Choosing moments to bound the energy of a C₉H₇ cation with one triangle and one hexagon in the Pariser–Parr–Pople model

The neutral parent is C₉H₇, with the SMILES [CH2]C1=CC(=C)C=C2C=C12. Its nine carbons, numbered in that order, have one π orbital each, and the 10 bonds are 1–2–3–4–5, 6–7–8–9, 2–9, 4–6 and 7–9. The Hamiltonian is H = −t Σ hᵢⱼ + U Σ nᵢ↑nᵢ↓ + Σ Vᵢⱼ(nᵢ − 1)(nⱼ − 1), where hᵢⱼ = Σσ (c†ᵢσ cⱼσ + h.c.) hops along a bond. Here t = 2.4 eV and U = 11.13 eV. The geometry is idealized as flat, with bonds of 1.4 Å, regular rings and radial bonds from the rings. The last sum has each pair of atoms once. At r Å apart, Vᵢⱼ is the Mataga–Nishimoto form U/(1 + Ur/14.4) rounded to 0.01 eV, which at the shortest distances gives 5.35 eV at 1.40 Å, 3.87 eV at 2.425 Å and 3.52 eV at 2.80 Å.

E₀ is the lowest energy of this finite lattice model with eight π electrons. Which of 11 families of constraints raise a lower bound on it most cheaply?

Bounds are rounded outwards (lower ones down, upper ones up). Unless stated otherwise, gaps and percentages come from the printed numbers.

The Hückel levels are −5.957, −3.978, −3.270, −0.431, 0, 1.729, 2.886, 3.799 and 5.222 eV, so eight free electrons close a shell below a gap of 0.431 eV, at a total of −27.27 eV. With the interaction, the best determinant found, with Sᶻ = 1, gives E₀ ≤ −18.206 eV, and a Lanczos vector of spin 1 over 15,876 determinants gives E₀ ≤ −19.473 eV. Their difference, 1.267 eV, serves as the correlation energy.

A ground state makes the matrix ⟨A†B⟩ positive semidefinite for A, B in any list of operators, and has ⟨A†(Σnᵢ − 8)⟩ = 0, so the least ⟨H⟩ under these conditions is a lower bound. The first list has 1, cᵢσ, nᵢ, nᵢ↑nᵢ↓, cᵢ↑cᵢ↓, the spins Sᵢ and their adjoints. Averaging over spin rotations leaves 270 unknown moments, and the bound is −27.731 eV. No state has the optimal moments found. They make atom 6 empty, single and double with probabilities p₀ = 0.011, p₁ = 0.989 and p₂ = 0.000, for which Cauchy–Schwarz limits √(⟨h₄₆⟩² + ⟨h₆₇⟩²) to √(8p₁)(√p₀ + √p₂) = 0.30, yet they have √(1.014² + 1.309²) = 1.66.

At atom 2 the equations of motion are
  [c₂↑, H] = −2.4c₁↑ − 2.4c₃↑ − 2.4c₉↑ + 11.13n₂↓c₂↑ + φc₂↑,
  [n₂↓c₂↑, H] = 11.13n₂↓c₂↑ + φn₂↓c₂↑ − 2.4(n₂↓c₁↑ − S⁻₂c₁↓ + c†₁↓c₂↑c₂↓) − 2.4(n₂↓c₃↑ − S⁻₂c₃↓ + c†₃↓c₂↑c₂↓) − 2.4(n₂↓c₉↑ − S⁻₂c₉↓ + c†₉↓c₂↑c₂↓),
where φ = 5.35(n₁ − 1) + 5.35(n₃ − 1) + 5.35(n₉ − 1) + 3.87(n₄ − 1) + … is the potential of the other atoms.
They suggest some of these 11 candidates, each taken together with adjoints, spin-rotated images and i ↔ j:
- Hubbard operators: nᵢ↓cᵢ↑ on the 9 atoms
- spin-flip hops: c†ᵢ↑cⱼ↓ on the 10 bonds
- triplet pairs: cᵢ↑cⱼ↑ on the 10 bonds
- spin-dressed electrons: Sᶻᵢcⱼ↑ + S⁻ᵢcⱼ↓ on the 10 bonds
- charge-dressed electrons: nᵢcⱼ↑ on the 10 bonds
- pair-dressed holes: c†ⱼ↓cᵢ↑cᵢ↓ on the 10 bonds
- electron triples: cᵢ↑cᵢ↓cⱼ↑ on the 10 bonds
- spin twists: Sᵢ×Sⱼ on the 10 bonds
- distant spin dressings: Sᶻᵢcₖ↑ + S⁻ᵢcₖ↓ on the 12 pairs i, k two bonds apart
- distant pairs: cᵢσ cₖσ′ on the 12 pairs i, k two bonds apart
- two-site density matrices: ρ ⪰ 0 on the 10 bonds

Each round tries every candidate left. The table gives the share of the remaining gap that it closes, and in brackets the moments that it adds. Of those that close at least 2% and a third of the round's largest share, the best per added moment is kept. A row ends when its family is kept, and too large means over 3500 moments. Nothing tried in round 6 reaches 2%, so we stop there. Figures for sets whose bounds aren't printed use unrounded values.

candidate | round 1 | round 2 | round 3 | round 4 | round 5 | round 6
Hubbard operators | 62% (108) | 54% (78)
spin-flip hops | 0.3% (180) | 11% (160) | 1% (160) | 1% (133) | 2% (118) | <0.1% (90)
triplet pairs | 0% (45) | 1% (45) | 0.4% (45) | 0% (45) | 0% (30) | 0% (30)
spin-dressed electrons | 0% (335) | 31% (305) | 29% (439)
charge-dressed electrons | 33% (333) | 18% (303) | 26% (437) | 41% (686)
pair-dressed holes | 36% (310) | 19% (290) | 4% (430) | 7% (679) | 17% (928) | too large
electron triples | 0.2% (242) | 1% (222) | 0% (222) | 1% (207) | <0.1% (192) | 0% (192)
spin twists | 0% (45) | 9% (45) | 0.2% (45) | 0.1% (45) | 0.3% (45) | 0% (45)
distant spin dressings | 0% (445) | 6% (445) | 18% (553) | 14% (895) | 23% (1169)
distant pairs | 0.1% (240) | 4% (240) | <0.1% (216) | 2% (216) | 6% (216) | 0% (193)
two-site density matrices | 26% (30)

round | added | moments | largest block | seconds for the kept set | E₀ ≥ | gap/correlation energy
1 | two-site density matrices | 300 | 18 | 0.2 | −25.560 | 480%
2 | Hubbard operators | 378 | 18 | 0.3 | −22.250 | 219%
3 | spin-dressed electrons | 817 | 38 | 0.9 | −21.441 | 155%
4 | charge-dressed electrons | 1503 | 58 | 4.9 | −20.638 | 92%
5 | distant spin dressings | 2672 | 82 | 16 | −20.368 | 71%

The spin-dressed electrons work together with the two-site density matrices: they raise the bound by under 0.001 eV in round 1, but by 1.872 eV in round 2. Once the Hubbard operators are in, the gain from pair-dressed holes falls from 1.131 eV to 0.102 eV. Leaving one family out of the final set multiplies its gap by 1.00 (two-site density matrices), 2.9 (Hubbard operators), 1.73 (spin-dressed electrons), 1.90 (charge-dressed electrons) and 1.30 (distant spin dressings).

Here are some uncertified moments of the optima found, beside the trial state's. Spin correlations are left out where the energy needn't fix them yet.

moment | round 1 | round 2 | round 5 | trial state
⟨n₁⟩ | 0.877 | 0.902 | 0.893 | 0.914
⟨n₂⟩ | 0.990 | 0.965 | 0.977 | 0.991
⟨n₃⟩ | 0.897 | 0.898 | 0.911 | 0.942
⟨n₄⟩ | 0.964 | 0.918 | 0.941 | 0.947
⟨n₅⟩ | 0.841 | 0.901 | 0.887 | 0.922
⟨n₁↑n₁↓⟩ | 0.019 | 0.043 | 0.052 | 0.055
⟨n₂↑n₂↓⟩ | 0.069 | 0.171 | 0.171 | 0.178
⟨n₃↑n₃↓⟩ | 0.023 | 0.082 | 0.102 | 0.116
⟨n₄↑n₄↓⟩ | 0.060 | 0.155 | 0.157 | 0.161
⟨n₅↑n₅↓⟩ | 0.015 | 0.036 | 0.045 | 0.048
⟨h₁₂⟩ | 1.136 | 1.227 | 1.152 | 1.128
⟨h₂₃⟩ | 1.161 | 1.106 | 1.070 | 1.075
⟨h₂₉⟩ | 1.056 | 0.865 | 0.867 | 0.833
⟨h₃₄⟩ | 1.128 | 1.034 | 1.010 | 0.961
⟨h₄₅⟩ | 1.083 | 1.159 | 1.083 | 1.030
⟨S₁·S₂⟩ | – | – | −0.251 | −0.256
⟨S₂·S₃⟩ | – | – | −0.193 | −0.213
⟨S₂·S₉⟩ | – | – | −0.107 | −0.095
⟨S₃·S₄⟩ | – | – | −0.168 | −0.168

The mean occupations per one-electron orbital, each rounded on its own, are:

level | round 1 | round 2 | round 5 | trial state
−5.957 | 1.996 | 1.982 | 1.948 | 1.952
−3.978 | 1.992 | 1.950 | 1.909 | 1.908
−3.270 | 1.980 | 1.932 | 1.892 | 1.881
−0.431 | 1.469 | 1.177 | 1.169 | 1.005
0.000 | 0.510 | 0.773 | 0.835 | 0.997
1.729 | 0.019 | 0.090 | 0.094 | 0.098
2.886 | 0.003 | 0.048 | 0.059 | 0.053
3.799 | 0.027 | 0.027 | 0.052 | 0.060
5.222 | 0.004 | 0.021 | 0.041 | 0.045

With the multipliers checked in interval arithmetic, the families kept give −20.368 ≤ E₀ ≤ −19.473 eV. For the plain Hubbard model on the same graph, in units of t, here is the bracket with the first list and Hubbard operators, and the share of it that one more family closes.

model | Hubbard, U = 1t | Hubbard, U = 2t | Hubbard, U = 4t
E₀ ≤ | −9.722 | −8.517 | −6.780
E₀ ≥ | −10.030 | −9.074 | −7.748
spin-flip hops | 0% | 0% | 0%
triplet pairs | 0% | 0% | 0%
spin-dressed electrons | 57% | 60% | 57%
charge-dressed electrons | 12% | 13% | 14%
pair-dressed holes | 10% | 8% | 5%
electron triples | 0% | 0% | 0%
spin twists | 0% | 0% | 0%
distant spin dressings | 46% | 42% | 36%
distant pairs | 0% | 0% | 0%
two-site density matrices | 0% | 0.2% | 5%